Three protons and six neutrons in the 0f7/2 shell with a delta force: bounds on the lowest I = 21/2, T = 3/2 level

Three protons and six neutrons occupy one j = 7/2 orbit, a finite basis of 16 states, as in the simplest model of ⁴⁹V on a ⁴⁰Ca core. In MeV,
H = −2 n₀ − 1.05 n₁ − 0.48 n₂ − 0.49 n₃ − 0.23 n₄ − 0.47 n₅ − 0.12 n₆ − 0.82 n₇,
where n_J counts the pairs of angular momentum J = 0, …, 7 (isospin 1 for even J, 0 for odd). The pair energies are those of an attractive contact force, scaled and rounded. Bound E, the lowest of the four levels with total spin I = 21/2 and isospin T = 3/2.

After allowing for any numerical error, bounds are rounded outwards (lower ones down, upper ones up), and the certificate's collected terms down. Gaps and percentages come from the printed numbers.

⟨H⟩ depends only on the mean n_J ≥ 0, so minimizing it under any conditions that every state obeys bounds E from below. There are 9·8/2 = 36 pairs, so E ≥ 36·(−2) = −72. Written as a sum over pairs, T² fixes Y = n₀ + n₂ + n₄ + n₆ at T(T + 1)/2 + 3·9·7/8 = 51/2. Likewise I² fixes X = 2 n₁ + 6 n₂ + 12 n₃ + 20 n₄ + 30 n₅ + 42 n₆ + 56 n₇ at I(I + 1) + 9·7·j(j + 1) = 483/4 + 3969/4 = 1113. These sum rules give −36.11, at n₀ = 13, n₆ = 25/2 and n₇ = 21/2.

The square of the rank-k multipole operator (k = 2, …, 7) can't be negative. Recoupled into pairs, it is G_k = 9 + 2 Σ R_k(J) n_J ≥ 0, with R_k(J) = −8(−1)^J{7/2 7/2 J; 7/2 7/2 k} (a 6j symbol). The isovector one (k ≥ 1) is G′_k = 27 + 2 (Σ_(J even) − 3 Σ_(J odd)) R_k(J) n_J ≥ 0. The seven holes form pairs too. In a channel of w = 2J + 1 (singlet) or 3(2J + 1) (triplet) states, reordering the operators counts h_J = n_J + w(1 − 2·9/16) ≥ 0 of them, so n₀ ≥ 3/8, n₁ ≥ 3/8, n₂ ≥ 15/8, n₃ ≥ 7/8, n₄ ≥ 27/8, n₅ ≥ 11/8, n₆ ≥ 39/8 and n₇ ≥ 15/8. The SO(5) quasi-spin Casimir gives n₀ = [(9 − v)(13 − v)/4 + t(t + 1) − 15/4]/8 at seniority v and reduced isospin t. State counting allows (v, t) = (5, 3/2) and (5, 1/2), with n₀ = 1 and 5/8, so 5/8 ≤ n₀ ≤ 1.

Of these 23 inequalities the minimum violates twelve. Each step imposes the violated one that raises the bound most. Only the closest runners-up are named, and bounds come from the unrounded minima.
1. Imposing n₀ ≤ 1 gives E ≥ −18.59, at n₀ = 1, n₂ = 14, n₆ = 21/2 and n₇ = 21/2. In its place, G₃ (which was −25) would give −26.90, G₇ (which was −17) would give −27.06 and G′₃ (which was −25) would give −27.26.
2. G′₁ = 27 − (126 n₀ − 354 n₁ + 102 n₂ − 234 n₃ + 46 n₄ − 18 n₅ − 42 n₆ + 294 n₇)/63 is −119/3 there. Imposing G′₁ ≥ 0 gives E ≥ −17.70, at n₀ = 1, n₁ ≈ 2.89, n₂ ≈ 9.66, n₆ ≈ 14.84 and n₇ ≈ 7.61. In its place, n₅ ≥ 11/8 would give −17.76, n₃ ≥ 7/8 would give −17.92 and G₇ (which was −6.1) would give −17.95.
3. G₃ = 9 − (462 n₀ + 286 n₁ + 22 n₂ − 186 n₃ − 202 n₄ + 6 n₅ + 238 n₆ − 98 n₇)/231 is −9.56 there. Imposing G₃ ≥ 0 gives E ≥ −16.91, at n₀ = 1, n₁ ≈ 2.89, n₂ ≈ 5.28, n₄ ≈ 7.17, n₆ ≈ 12.05 and n₇ ≈ 7.61. In its place, n₅ ≥ 11/8 would give −17.06.
4. G′₂ = 27 + (210 n₀ − 510 n₁ + 98 n₂ − 30 n₃ − 70 n₄ + 330 n₅ − 70 n₆ − 294 n₇)/105 is −14.2 there. Imposing G′₂ ≥ 0 gives E ≥ −16.05, at n₀ = 1, n₁ ≈ 1.94, n₂ ≈ 5.60, n₄ ≈ 6.65, n₅ ≈ 1.98, n₆ ≈ 12.25 and n₇ ≈ 6.58. In its place, n₅ ≥ 11/8 would give −16.32.
5. Imposing n₃ ≥ 7/8 gives E ≥ −16.01, at n₀ = 1, n₁ ≈ 1.55, n₂ ≈ 6.19, n₃ = 7/8, n₄ ≈ 5.69, n₅ ≈ 1.32, n₆ ≈ 12.63 and n₇ ≈ 6.76.
6. Imposing n₅ ≥ 11/8 gives E ≥ −15.99, at n₀ = 1, n₁ ≈ 1.52, n₂ ≈ 6.20, n₃ = 7/8, n₄ ≈ 5.67, n₅ = 11/8, n₆ ≈ 12.63 and n₇ ≈ 6.73.
Now all 23 hold, and G′₂ is no longer tight. For a certificate, subtract the conditions with rounded multipliers, collect terms, and give all 36 pairs the lowest coefficient:
H ≥ H − 1.29 (1 − n₀) − 0.041 G′₁ − 0.0825 G₃ − 0.374 h₃ − 0.432 h₅ − 0.735 (Y − 51/2) − 0.00954 (X − 1113)
≥ 27.1422 − 1.1980 n₀ − 1.1974 n₁ − 1.1981 n₂ − 1.1972 n₃ − 1.1981 n₄ − 1.1978 n₅ − 1.1981 n₆ − 1.1980 n₇
≥ 27.1422 − 36·1.1981 ≥ −15.99.
Leaving out one group at a time, the linear program falls to −17.59 without seniority, to −16.44 without the G′_k, to −16.24 without the odd-rank G_k and to −16.05 without the hole pairs, and can spare the even-rank G_k.

Trial states in this sector bound E from above. One of greatest G₂, with n_J ≈ 0.70, 0.91, 4.56, 1.55, 7.44, 2.74, 12.80, 5.29, gives E ≤ −14.18. The best I = 21/2, T = 3/2 vector in 9 determinants (10 ms), with n_J ≈ 0.95, 0.90, 3.83, 1.39, 8.20, 2.99, 12.52, 5.22, gives E ≤ −14.44. The best vector's excess of 1.55 MeV over −15.99 comes from the certificate's terms (multiplier times value in the unrounded state), led by 0.432·1.62 for h₅ (45%), 0.041·7.99 for G′₁ (21%), 0.0825·3.14 for G₃ (17%), 0.374·0.511 for h₃ (12%) and 1.29·0.0481 for (1 − n₀) (4%). The other 1% is rounding and smaller terms.

For O of the form a†a†a† (T1) or a†a†a (T2), the three-body terms of O†O + OO† ≥ 0 cancel, which leaves 37 matrix conditions on the n_J, of size ≤ 8. Step 6 violates 15, above all T2 at rank 3/2 and isospin 1/2. That one implies 47 n₀ − 57 n₁ + 23 n₂ − 10 n₃ + 31 n₄ + 169 n₅ − 38 n₆ − 36 n₇ ≥ 0, where step 6 has −220, and this cut alone gives −15.53. With all 37, a minimum (uncertified) has n_J ≈ 1.00, 1.00, 4.77, 1.32, 7.27, 2.31, 12.46, 5.86.
conditions | E ≥ | gap | time
sum rules | −36.11 | 1153% | <1 ms
linear program | −15.99 | 82% | 2 ms
+ T1 | −15.45 | 54% | 30 ms
+ T2 | −15.06 | 33% | 60 ms
Gaps to the upper bound are shares of the 1.88 MeV spread of the pair energies. So −15.06 ≤ E ≤ −14.44 MeV, with the lower bound from the T2 row, whose own certificate isn't printed.

Nearby spins have these numbers of levels, two lower bounds and upper bound.
I | levels | linear program | + T1, T2 | E ≤
13/2 | 12 | −17.32 | −16.49 | −15.48
15/2 | 11 | −17.66 | −16.83 | −16.19
17/2 | 8 | −17.01 | −16.18 | −15.45
19/2 | 6 | −16.83 | −15.96 | −15.29
21/2 | 4 | −15.99 | −15.06 | −14.44
23/2 | 3 | −15.75 | −14.80 | −14.29
25/2 | 1 | −15.00 | −13.96 | −13.56
27/2 | 1 | −14.68 | −13.67 | −13.35
A further trial vector, of unrestricted spin, puts the lowest T = 3/2 level at or below −17.51. Run on all 14 possible spins, listed or not, the linear program leaves I = 1/2, 3/2, 5/2, 7/2, 9/2, 11/2 or 15/2 for it, the least bound among the rest being −17.32 at I = 13/2. Adding T1 and T2 proves that I = 7/2, the least bound among the rest being −17.40 at I = 3/2.